Bounds on ground-state correlations in the Kondo lattice model on the face-centred cubic lattice at n = 1

Spin-½ electrons move on an infinite three-dimensional lattice. Each site i also has a localized spin ½, labelled i′. The bond vectors, in the lattice basis, are (1,0,0), (0,1,0), (0,0,1), (1,0,−1), (1,−1,0), (0,1,−1). Each site has twelve bonds.

  H = −Σ_bonds t T_ij + Σ_sites J_K S_i·S_i′,

with T_ij = Σ_σ (c†_iσ c_jσ + h.c.), n_i = n_i↑ + n_i↓ and S_i the spin at i. Here t = 1 and J_K = −2. There is n = 1 electron per site, and e is the ground-state energy per site. What can be proved about ⟨S(000)·S(000′)⟩ and ⟨T(000,001)⟩ and about other local means, in any ground state averaged over the translations and point symmetries of H? Sites are named by position, so 100 is the site at (1,0,0).

Bounds and proved ranges are rounded outwards (lower ends down, upper ends up), and a tiny safety margin can shift even round values. Percentages and ratios come from the printed numbers.

Averaging also over spin rotations changes none of the means bounded here. The state's expectation values (moments) have the given density, and obey four more kinds of constraint. Minimizing and maximizing a mean over all symmetric moments that do so is a semidefinite program, whose dual certifies the range.

Positivity: ⟨O†O⟩ ≥ 0 for every O on one bond, and for all linear combinations of the following. Operators are taken from windows: those of radius 0 and 1, counted in bonds, around the sites 000 001 010 100 hold 4 and 28 sites. The largest supplies c_i; {b_i, S_i′ c_i}. That of radius 0 supplies S_i; {n_i, n_i², S_i S_i′}; c_i c_i; c†_i c_j; c_i c_j; ñ_i c_j; S_i c_j; c†_i c_j c_j; S_i S_j; c†_i c_j c_k; S_i b_j. Here a pair i, j is a bond; a triple i, j, k is any three connected sites; ñ_i = n_i − 1; b_iσ = (2n_i,−σ − 1)c_iσ. Adjoints and all spin components are included, and an index may be primed. These involve 498 moments and give e ≥ −3.119.

Energy: a ground state lies below every trial state. Uncorrelated sites, filled at random so as to minimize just the on-site terms, have energy −0.5. A Fermi sea among frozen local spins (hardly any net spin) gives e ≤ −2.659. Separate rods holding 5/12 of the bonds, in matrix-product states of bond dimension 50, give e ≤ −1.645. So the moments' energy is held below −2.659.

Stationarity: ⟨[H, O]⟩ = 0 for every number-conserving O. A search among O of low degree gave four independent equations with no new moments.

Stability: the state is a ground state of H − μN for some chemical potential μ, so ⟨O†[H − μN, O]⟩ ≥ 0. This is imposed for linear combinations of one-site operators from the window of radius 0. Since μ is unknown, they have to conserve N. For Hermitian O it is the sum rule ⟨[O, [H, O]]⟩ ≥ 0, and with d_i = n_i↑ n_i↓ and X_ij = Σ_σ (c†_iσ c_jσ + h.c.) n_i,−σ:
  O = n(000) gives 12⟨T(000,001)⟩ ≥ 0;
  O = d(000) gives 12⟨X(000,001)⟩ ≥ 0;
  O = Sᶻ(000) gives (4/3)⟨S(000)·S(000′)⟩ + 3⟨T(000,001)⟩ ≥ 0.

The table has the proved ranges as constraints are added, and then as some are weakened again.
constraints | ⟨S(000)·S(000′)⟩ | ⟨T(000,001)⟩ | seconds
single bonds and energy | −0.674 to 0.248 | 0.360 to 2.000 | <0.1
positivity and energy | −0.133 to 0.196 | 0.377 to 0.502 | 12
+ stationarity | −0.132 to 0.189 | 0.380 to 0.502 | 14
+ stability | 0.014 to 0.189 | 0.380 to 0.499 | 13
no energy ceiling | −0.001 to 0.250 | −0.001 to 0.499 | 12
no energy ceiling and no stability | −0.689 to 0.250 | −0.502 to 0.502 | 12
For ⟨S(000)·S(000′)⟩, stationarity narrows the range by 2.4%, and stability then narrows it by 45%. With no ceiling it is 1.4 times as wide, and there stability cuts 73% of the range. For ⟨T(000,001)⟩, stationarity narrows the range by 2.4%, and stability then narrows it by 2.5%. With no ceiling it is 4.2 times as wide, and there stability cuts 50% of the range.

With all constraints, and P_ij = c†_i↑ c†_i↓ c_j↓ c_j↑ + h.c., the proved ranges are these, beside uncertified values.
mean | bonds apart | proved range | best trial state
⟨d(000)⟩ | 0 | 0.105 to 0.371 | 0.242
⟨T(000,001)⟩ | 1 | 0.380 to 0.499 | 0.428
⟨S(000)·S(000′)⟩ | 0 | 0.014 to 0.189 | 0.045
⟨S(000)·S(001)⟩ | 1 | −0.137 to 0.103 | −0.017
⟨S(000′)·S(001′)⟩ | 1 | −0.250 to 0.250 | 0.00001
⟨n(000) n(001)⟩ | 1 | 0.802 to 1.352 | 0.977
⟨P(000,001)⟩ | 1 | −0.133 to 0.298 | 0.023

The sign of the spin correlation is ferromagnetic for ⟨S(000)·S(000′)⟩, and left open for ⟨S(000)·S(001)⟩ and ⟨S(000′)·S(001′)⟩. The energy itself is known to 21% of the 2.159 gained over the uncorrelated sites: −3.119 ≤ e ≤ −2.659.